Dicke model of 50 qubits

N = 50 qubits with Pauli matrices X, Y, Z couple to an untruncated mode through q = a + a† and y = ΣXᵢ/√N. In units of a's quantum,
H = a†a + 0.125ΣZᵢ + 0.3qy.
Enclose the ground energy E over all spin sectors, and ⟨q²⟩.

Bounds are rounded outwards (lower ones down, upper ones up), and product states' energies are rounded up. Gaps come from the printed numbers.

With |A|² = A†A, a†a = |a − a†|²/4 + q²/4 − 1/2, so the commuting coordinates x = (q, y) have the potential xᵀKx/4, with K = [1, 0.6; 0.6, 0]. The qubits' splitting is Δ = 0.25. If their total spin were an oscillator (Holstein–Primakoff), the squared frequencies would be the eigenvalues of diag(1, 0.25)(K + diag(0, 0.25)), so z² − 1.0625z − 0.0275 = 0 and z ≈ −0.0253, 1.09. A negative root means that ⟨X⟩ = 0 is unstable at large N, so there is no estimate. A product state with ⟨X⟩ = 0.72, and each mode in its best Gaussian state, gives E ≤ −6.6701. Ritz's method on 3321 permutation-symmetric states about ⟨X⟩ = 0 gives E ≤ −6.7099, a gain of C ≈ 0.0398.

From below, subtract |A|²/4 for one operator A on each mode and each qubit, as if the ground state were a Gaussian in x.
For a: A = (a − a†) + 0.984q + 0.588y. Its commutator leaves (0.984 − 1)/2 = −0.008.
For a qubit: A = −icY + 0.601(X − y/√50) + (0.178q + 0.119y)/√50. Its own X has the weight 0.601 + (0.119 − 0.601)/50 = 0.59136, so c = 0.25/0.59136 ≈ 0.422754 makes the commutator supply 0.125Z. In the sum over the group, Σ(X − y/√N)² = N − y² and its cross terms cancel, so the group costs 50(c² + 0.601²)/4 ≤ 6.7491.
Let W's rows be the linear forms in x that end each A. What is left of K is
K + diag(0, 0.601²) − WᵀW = [0.00006, 0.000226; 0.000226, 0.001296].
That is positive semidefinite, with the nonzero pivots 6.0e-5, 4.4e-4, so E ≥ −0.008 − 6.7491 = −6.7571.

With more digits, and with parts of W left out:
restriction | lower bound | gap/C | time
no x in the mode's A (adiabatic) | −7.171 | 12 | 20 ms
W diagonal | −7.232 | 13 | 20 ms
no q in the qubits' A | −6.759 | 1.2 | 20 ms
no y in the mode's A | −7.144 | 11 | 20 ms
no restriction | −6.7504 | 1.0 | 10 ms

Re-optimized squares give H + 0.05q² ≥ −6.4003 and H − 0.01q² ≥ −6.8583. Subtracting E ≤ −6.7099 and dividing shows 6.192 ≤ ⟨q²⟩ ≤ 14.84 in the ground state, where a's vacuum has 1.

With one thing changed, and C taken afresh in each row:
change | product state's ⟨X⟩ | its energy | oscillator estimate | E | gap/C
mode–qubit couplings × 0.25 | 0 | −6.2500000 | −6.2546232 | [−6.2546211, −6.2546205] | 1.3e-4
× 0.5 | 0 | −6.2500000 | −6.2703307 | [−6.2702704, −6.2702630] | 3.7e-4
× 0.75 | 0 | −6.25000 | −6.30922 | [−6.30805, −6.30772] | 0.0057
× 1.5 | 0.951 | −11.089 | unstable | [−11.128, −11.100] | 2.5
× 2 | 0.985 | −18.5425 | unstable | [−18.5644, −18.5470] | 3.9
each N × 4 | 0.72 | −26.680 | unstable | [−26.761, −26.719] | 1.1
each N × 20 | 0.72 | −133.402 | unstable | [−133.483, −133.441] | 1.1